Weighted Anderson clusters for the spin-(½, 3/2, ½, ½, 1) Heisenberg chain of bow ties

Each cell n ∈ ℤ has spins aₙ, bₙ, cₙ, dₙ and fₙ of lengths ½, 3/2, ½, ½ and 1 (ħ = 1), and

H = Σₙ [aₙ·cₙ + bₙ·cₙ + cₙ·dₙ + cₙ·fₙ + aₙ·bₙ + dₙ·fₙ + 0.25 (dₙ·aₙ₊₁ + fₙ·bₙ₊₁)].

Bound the ground-state energy per cell, e, by sharing each coupling among its copies in a finite cluster, equally and then optimally.

Gaps come from the printed, rounded bounds.

If the translates of K add up to H, then e is at least K's lowest level. All bounds are verified and rounded outwards. On the consecutive sites c₁, d₁, f₁, a₂, b₂, c₂ (written c₁…c₂), equal shares give

K = a₂·c₂ + b₂·c₂ + c₁·d₁ + c₁·f₁ + a₂·b₂ + d₁·f₁ + (1/4) (d₁·a₂ + f₁·b₂).

The sectors of K begin at −4.155 for total spin ½ (10 multiplets), −3.089 for 3/2 (14), −1.498 for 5/2 (11), 0.695 for 7/2 (5) and 3.4375 for 9/2 (1). So e ≥ −4.155.

On b₁…c₂, equal shares give

K = a₂·c₂ + (1/2) (b₁·c₁ + b₂·c₂) + c₁·d₁ + c₁·f₁ + a₂·b₂ + d₁·f₁ + (1/4) (d₁·a₂ + f₁·b₂).

The lowest sectors of K begin at −3.502 for total spin 0 (14 multiplets), −3.92502 for 1 (35), −3.681 for 2 (40) and −3.115 for 3 (31). So e ≥ −3.926.

The lowest multiplet has ⟨b₁·c₁⟩ = −1.03 and ⟨b₂·c₂⟩ = −1.23. To first order, moving part of a positive coupling to a copy with a higher mean raises the level. Optimizing and rounding gives

K = a₂·c₂ + 0.7 b₁·c₁ + 0.3 b₂·c₂ + c₁·d₁ + c₁·f₁ + a₂·b₂ + d₁·f₁ + 0.25 d₁·a₂ + 0.25 f₁·b₂.

The lowest sectors of K begin at −3.856 for total spin 0, −3.9023 for 1, −3.772 for 2 and −3.399 for 3. So e ≥ −3.903. This cluster's −3.902 in the table below uses the shares before rounding.

Matrix-product states of bond dimension χ give e ≤ −3.659 (χ = 2), −3.807 (χ = 4), −3.856 (χ = 8) and −3.858 (χ = 16 to 48). For 12 of the 20 clusters tried, picked by their results, the table has the lower bound with equal shares, that level's total spin, and the bound with optimized shares. A gap is the distance to −3.858 as a fraction of |e| ≈ 3.858.

cluster | spins | states | equal shares | total spin | gap | optimized | gap | time
c₁…c₂ | 6 | 192 | −4.155 | ½ | 7.7% | −4.155 | 7.7% | 0.02 s
c₁…d₂ | 7 | 384 | −4.362 | 1 | 13% | −4.150 | 7.6% | 0.04 s
d₁…f₂ | 7 | 576 | −3.952 | ½ | 2.4% | −3.944 | 2.2% | 0.03 s
f₁…a₃ | 7 | 576 | −4.053 | ½ | 5.1% | −4.053 | 5.1% | 0.02 s
a₁…b₂ | 7 | 768 | −3.933 | 0 | 1.9% | −3.928 | 1.8% | 0.04 s
b₁…c₂ | 7 | 768 | −3.926 | 1 | 1.8% | −3.902 | 1.1% | 0.05 s
c₁…f₂ | 8 | 1152 | −3.952 | 1 | 2.4% | −3.887 | 0.75% | 0.04 s
c₁…a₃ | 9 | 2304 | −3.944 | 3/2 | 2.2% | −3.887 | 0.75% | 0.07 s
b₁…f₂ | 9 | 4608 | −3.957 | ½ | 2.6% | −3.887 | 0.75% | 0.2 s
d₁…b₃ | 9 | 4608 | −3.910 | ½ | 1.3% | −3.892 | 0.88% | 0.1 s
a₁…f₂ | 10 | 9216 | −3.939 | 0 | 2.1% | −3.887 | 0.75% | 0.5 s
c₁…c₃ | 11 | 18432 | −4.010 | ½ | 3.9% | −3.877 | 0.49% | 0.9 s

So −3.877 ≤ e ≤ −3.858. The lower bound comes from the row c₁…c₃, by a separate certificate that is not printed. Optimized, b₁…c₂ already beats the −3.910 of nine spins with equal shares. The cluster c₁…d₂, which cuts a₁·c₁, b₁·c₁ on the left and c₂·f₂, d₂·f₂, d₂·a₃ on the right, leaves an optimized gap of 0.292, which is 6.6 times the 0.044 of b₁…c₂, which cuts a₁·c₁, a₁·b₁, f₀·b₁ on the left and c₂·d₂, c₂·f₂ on the right. On c₁…a₃ optimizing gains 0.057. With the rest kept equal, reweighting cₙ·dₙ, cₙ·fₙ and dₙ·fₙ alone recovers 99% of the unrounded gain; dₙ·aₙ₊₁ alone, under 0.1% (separate gains need not add up).

On c₁…c₃, the rounded shares below, listed from left to right, prove e ≥ −3.878. This cluster's −3.877 in the table above uses the shares before rounding. At the optimum, some state of the lowest level gives all copies of a term one mean. The means are uncertified.

term | copies' means at equal shares | new shares | common mean at the optimum | trial state
aₙ·cₙ | 0.22, 0.25 | 0.88, 0.12 | 0.224 | 0.225
bₙ·cₙ | −1.12, −1.25 | 0.95, 0.05 | −1.114 | −1.119
cₙ·dₙ | 0.25, 0.13 | 0.28, 0.72 | 0.136 | 0.122
cₙ·fₙ | −0.95, −0.44 | 0.19, 0.81 | −0.473 | −0.428
aₙ·bₙ | −1.23, −1.23 | 0.92, 0.08 | −1.233 | −1.233
dₙ·fₙ | −0.93, −0.98 | 0.41, 0.59 | −0.972 | −0.976
dₙ·aₙ₊₁ | −0.17, −0.17 | 0.23, 0.02 | −0.177 | −0.176
fₙ·bₙ₊₁ | −1.03, −1.60 | 0.14, 0.11 | −1.608 | −1.622

With coupling J on dₙ·aₙ₊₁ and fₙ·bₙ₊₁, the cluster b₁…c₂ has these rounded best shares. The upper bounds use χ ≤ 16.

J | equal-share bound | shares of bₙ·cₙ | e ≥ | e ≤
0.125 | −3.738 | 0.7, 0.3 | −3.698 | −3.651
0.375 | −4.152 | 0.65, 0.35 | −4.137 | −4.096
0.5 | −4.405 | 0.65, 0.35 | −4.396 | −4.356
0.75 | −4.972 | 0.6, 0.4 | −4.968 | −4.928